Solvable potentials from below for a sech-type well on the line

(a) A particle on the line has H = −d²/dx² + V with V = −20 sech²x − 16 sech⁶x (ħ²/2m = 1). E₀ < E₁ < … are its levels among even states. Bound the first levels from below, each by its own solvable potential, and enclose the spacing E₁ − E₀.
(b) As in (a), with V = −36 sech²x − 16 sech⁶x.

Bounds are rounded outwards (lower ones down, upper ones up). Percentages and bounds on E₁ − E₀ come from the rounded numbers as printed.

(a) Put y = sech²x ∈ (0, 1], so that y′ = −2y tanh x, tanh²x = 1 − y and V = −20y − 16y³.

By the min–max principle, V ≥ V₀ + C everywhere puts each level at least C above the matching level of V₀. The best V₀ can differ for each n.

Level n = 0. The Pöschl–Teller potential V₀ = −143y/4 has levels eₙ = −(11/2 − 2n)² for n < 11/4, and a continuum from 0. Since
  V − V₀ + 1/4 = 1/4 + 63y/4 − 16y³ = (1 − y)(1/4 + 16y + 16y²) ≥ 0
min–max gives E₀ ≥ −121/4 − 1/4 = −61/2.

Level n = 1. With the same comparison to V₀ = −143y/4, min–max gives E₁ ≥ −49/4 − 1/4 = −25/2.

Level n = 2. With the same comparison to V₀ = −143y/4, min–max gives E₂ ≥ −9/4 − 1/4 = −5/2.

Upper bounds. The eigenvalues of H on any two-dimensional subspace, its Ritz values, lie above E₀ and E₁ in turn. Take φ = sech⁴x and the orthogonal χ = (y − 8/9)φ. Matrix elements are taken as (g, Hh) = ∫(g′h′ + Vgh). Averaging over the normalized φ², ⟨yⁿ⁺¹⟩/⟨yⁿ⟩ = 2(n + 4)/(2n + 9), so ⟨y⟩ = 8/9, ⟨y²⟩ = 80/99, ⟨y³⟩ = 320/429, ⟨y⁴⟩ = 896/1287 and ⟨y⁵⟩ = 14336/21879. Then
  (φ, Hφ) = ⟨16 − 36y − 16y³⟩ = 16 − 32 − 5120/429 = −11984/429
  (φ, Hχ) = ⟨−128/9 + 56y − 44y² + 128y³/9 − 16y⁴⟩ = −128/9 + 448/9 − 320/9 + 40960/3861 − 14336/1287 = −2048/3861
  (χ, Hχ) = ⟨1024/81 − 640y/9 + 1028y²/9 − 5560y³/81 + 256y⁴/9 − 16y⁵⟩ = 1024/81 − 5120/81 + 82240/891 − 1779200/34749 + 229376/11583 − 229376/21879 = −88384/590733
  ‖χ‖² = ⟨64/81 − 16y/9 + y²⟩ = 64/81 − 128/81 + 80/99 = 16/891
The Ritz values solve (E + 11984/429)(E + 5524/663) = 262144/16731, so E₀ ≤ −44082/2431 − √((71482/7293)² + 262144/16731) < −28.7 and E₁ ≤ −44082/2431 + √((71482/7293)² + 262144/16731) < −7.5.

So −30.5 ≤ E₀ ≤ −28.7 and −12.5 ≤ E₁ ≤ −7.5, which gives 16.2 ≤ E₁ − E₀ ≤ 23.0. Numerically (not certified) the levels are −28.72, −7.69 and −0.35, so the lower bounds −30.5, −12.5 and −2.5 miss by 8.5%, 23% and 10% of the first spacing.

(b) Put y = sech²x ∈ (0, 1], so that y′ = −2y tanh x, tanh²x = 1 − y and V = −36y − 16y³.

Level n = 0. The Pöschl–Teller potential V₀ = −195y/4 has levels eₙ = −(13/2 − 2n)² for n < 13/4, and a continuum from 0. Since
  V − V₀ + 13/4 = 13/4 + 51y/4 − 16y³ = (1 − y)(13/4 + 16y + 16y²) ≥ 0
min–max gives E₀ ≥ −169/4 − 13/4 = −91/2.

Level n = 1. The Pöschl–Teller potential V₀ = −460y/9 has levels eₙ = −(20/3 − 2n)² for n < 10/3, and a continuum from 0. Since
  V − V₀ + 8/9 = 8/9 + 136y/9 − 16y³ = (1 − y)(8/9 + 16y + 16y²) ≥ 0
min–max gives E₁ ≥ −196/9 − 8/9 = −68/3.

Level n = 2. The Pöschl–Teller potential V₀ = −837y/16 has levels eₙ = −(27/4 − 2n)² for n < 27/8, and a continuum from 0. Since
  V − V₀ = 261y/16 − 16y³ = y(1 − y)(16 + 16y) + 5y/16 ≥ 0
min–max gives E₂ ≥ −121/16.

Upper bounds. Take φ = sech⁵x and the orthogonal χ = (y − 10/11)φ. Averaging over the normalized φ², ⟨yⁿ⁺¹⟩/⟨yⁿ⟩ = 2(n + 5)/(2n + 11), so ⟨y⟩ = 10/11, ⟨y²⟩ = 120/143, ⟨y³⟩ = 112/143, ⟨y⁴⟩ = 1792/2431 and ⟨y⁵⟩ = 32256/46189. Then
  (φ, Hφ) = ⟨25 − 61y − 16y³⟩ = 25 − 610/11 − 1792/143 = −6147/143
  (φ, Hχ) = ⟨−250/11 + 995y/11 − 71y² + 160y³/11 − 16y⁴⟩ = −250/11 + 9950/121 − 8520/143 + 17920/1573 − 28672/2431 = −984/2057
  (χ, Hχ) = ⟨2500/121 − 13800y/121 + 1959y²/11 − 11885y³/121 + 320y⁴/11 − 16y⁵⟩ = 2500/121 − 138000/1331 + 235080/1573 − 1331120/17303 + 573440/26741 − 516096/46189 = −100052/429913
  ‖χ‖² = ⟨100/121 − 20y/11 + y²⟩ = 100/121 − 200/121 + 120/143 = 20/1573
The Ritz values solve (E + 6147/143)(E + 325169/17765) = 3146832/174845, so E₀ ≤ −643391/20995 − √((2850104/230945)² + 3146832/174845) < −43.6 and E₁ ≤ −643391/20995 + √((2850104/230945)² + 3146832/174845) < −17.5.

So −45.5 ≤ E₀ ≤ −43.6 and −22.7 ≤ E₁ ≤ −17.5, which gives 20.9 ≤ E₁ − E₀ ≤ 28.0. Numerically (not certified) the levels are −43.71, −17.63 and −4.07, so the lower bounds −45.5, −22.7 and −7.6 miss by 6.9%, 19% and 14% of the first spacing.